A wire network of six cells at flux 1/5 per square

1 2 2 ·
3 2 2 ·
4 5 6 6

Equal digits mark the unit squares of one cell, and thin wires follow the cells' outlines. With f = 1/5 flux quanta per square, bound the lowest eigenvalue λ of (−i d/ds − a)², where a is the vector potential along a wire and junctions are Kirchhoff. In a superconductor, λ sets the Little–Parks shift of Tc.

Bounds are rounded outwards (lower ones down, upper ones up). Percentages come from the printed bounds.

From the picture's lower left corner, the junctions are at A(1, 3), B(0, 2), C(1, 2), D(0, 1), E(1, 1), F(2, 1), G(3, 1), H(1, 0), I(2, 0). A ring of length P whose flux is δ from an integer costs at least (2πδ/P)². Share out each wire's kinetic energy among rings:

cells enclosed | wires | P | flux | level | share | share×level ≥
1 | AB AC BC | 4 | 1/5 | π²/100 | 1/2 | 0.0493
3 | BC BD CE DE | 4 | 1/5 | π²/100 | 1/2 | 0.0493
6 | FG FI GI | 6 | 2/5 | 4π²/225 | 1/2 | 0.0877
4, 5 | DE DH EF FI HI | 6 | 2/5 | 4π²/225 | 1/2 | 0.0877
2, 5, 6 | AC AG CE EH GI HI | 12 | 7/5 | π²/225 | 1/2 | 0.0219
1, 2, 3, 4 | AB AG BD DH EF EH FG | 12 | 7/5 | π²/225 | 1/2 | 0.0219

No wire's shares may exceed 1 in all, and each wire collects share×level from every ring through it. The phase θ is for later.

wire | cells beside it | ℓ | θ = 2πf∫x dy | share used | cost per probability
AB | 1 | 2 | 0 | 1 | 0.0493 + 0.0219 = 0.0712
AC | 1, 2 | 1 | −2π/5 | 1 | 0.0493 + 0.0219 = 0.0712
AG | 2 | 4 | −12π/5 | 1 | 0.0219 + 0.0219 = 0.0438
BC | 1, 3 | 1 | 0 | 1 | 0.0493 + 0.0493 = 0.0986
BD | 3 | 1 | 0 | 1 | 0.0493 + 0.0219 = 0.0712
CE | 2, 3 | 1 | −2π/5 | 1 | 0.0493 + 0.0219 = 0.0712
DE | 3, 4 | 1 | 0 | 1 | 0.0493 + 0.0877 = 0.1370
DH | 4 | 2 | 0 | 1 | 0.0877 + 0.0219 = 0.1096
EF | 2, 5 | 1 | 0 | 1 | 0.0877 + 0.0219 = 0.1096
EH | 4, 5 | 1 | −2π/5 | 1 | 0.0219 + 0.0219 = 0.0438
FG | 2, 6 | 1 | 0 | 1 | 0.0877 + 0.0219 = 0.1096
FI | 5, 6 | 1 | −4π/5 | 1 | 0.0877 + 0.0877 = 0.1754
GI | 6 | 4 | −8π/5 | 1 | 0.0877 + 0.0219 = 0.1096
HI | 5 | 1 | 0 | 1 | 0.0877 + 0.0219 = 0.1096

The cheapest wire bounds the whole, so λ ≥ 0.0438, set by AG and EH. From above, London's trial state has constant modulus. If its phase winds (0, 1, 0, 0, 0, 0) times around the cells, its loop currents 2πj obey Kirchhoff's equations, with lengths as resistances and winding − flux as the source:

4j₁ − j₂ − j₃ = −1/5
−j₁ + 8j₂ − j₃ − j₅ − j₆ = 1 − 4/5
−j₁ − j₂ + 4j₃ − j₄ = −1/5
−j₃ + 4j₄ − j₅ = −1/5
−j₂ − j₄ + 4j₅ − j₆ = −1/5
−j₂ − j₅ + 6j₆ = −2/5

Thus j ≈ (−0.08050, −0.02135, −0.10065, −0.10075, −0.10234, −0.08728), and Σj×(right side) ≈ 0.10749. Times 4π², over the total length 22, this gives λ ≤ 0.1929. The windings (0, 1, 0, 0, 0, 1) give the next-lowest value, 0.2064.

Solving on each wire gives an exact count. The levels below k² number Σ⌊kℓ/π⌋ plus the negative pivots of the Hermitian matrix with diagonal Σ cot kℓ and off-diagonals −Σexp(iθ)/sin kℓ.

Here every kℓ is below π, so only the pivots count.

k | pivots, A to I | count
0.3799 | 3.61, 5.48, 3.62, 4.05, 5.90, 6.28, 0.410, 1.79, 0.026 | 0
0.38 | 3.61, 5.48, 3.62, 4.05, 5.89, 6.28, 0.408, 1.77, −0.0060 | 1

The count gives 0.144324 ≤ λ ≤ 0.144400. The rings reach 30% of that upper bound, and London's exceeds it by 34%.

The three methods at this and other fields:

flux f | rings' bound, best shares | λ | London's bound | windings
1/20 | 0.0199 | 0.0325 to 0.0326 | 0.0336 | (0, 0, 0, 0, 0, 0)
1/10 | 0.0414 | 0.0874 to 0.0875 | 0.0961 | (0, 1, 0, 0, 0, 0)
1/5 | 0.0438 | 0.144324 to 0.144400 | 0.193 | (0, 1, 0, 0, 0, 0)
3/10 | 0.0747 | 0.172 to 0.173 | 0.324 | (0, 1, 1, 0, 0, 1)
2/5 | 0.0507 | 0.149 to 0.150 | 0.342 | (0, 2, 0, 1, 0, 1)
1/2 | 0.0840 | 0.126 to 0.127 | 0.337 | (0, 2, 1, 0, 1, 1)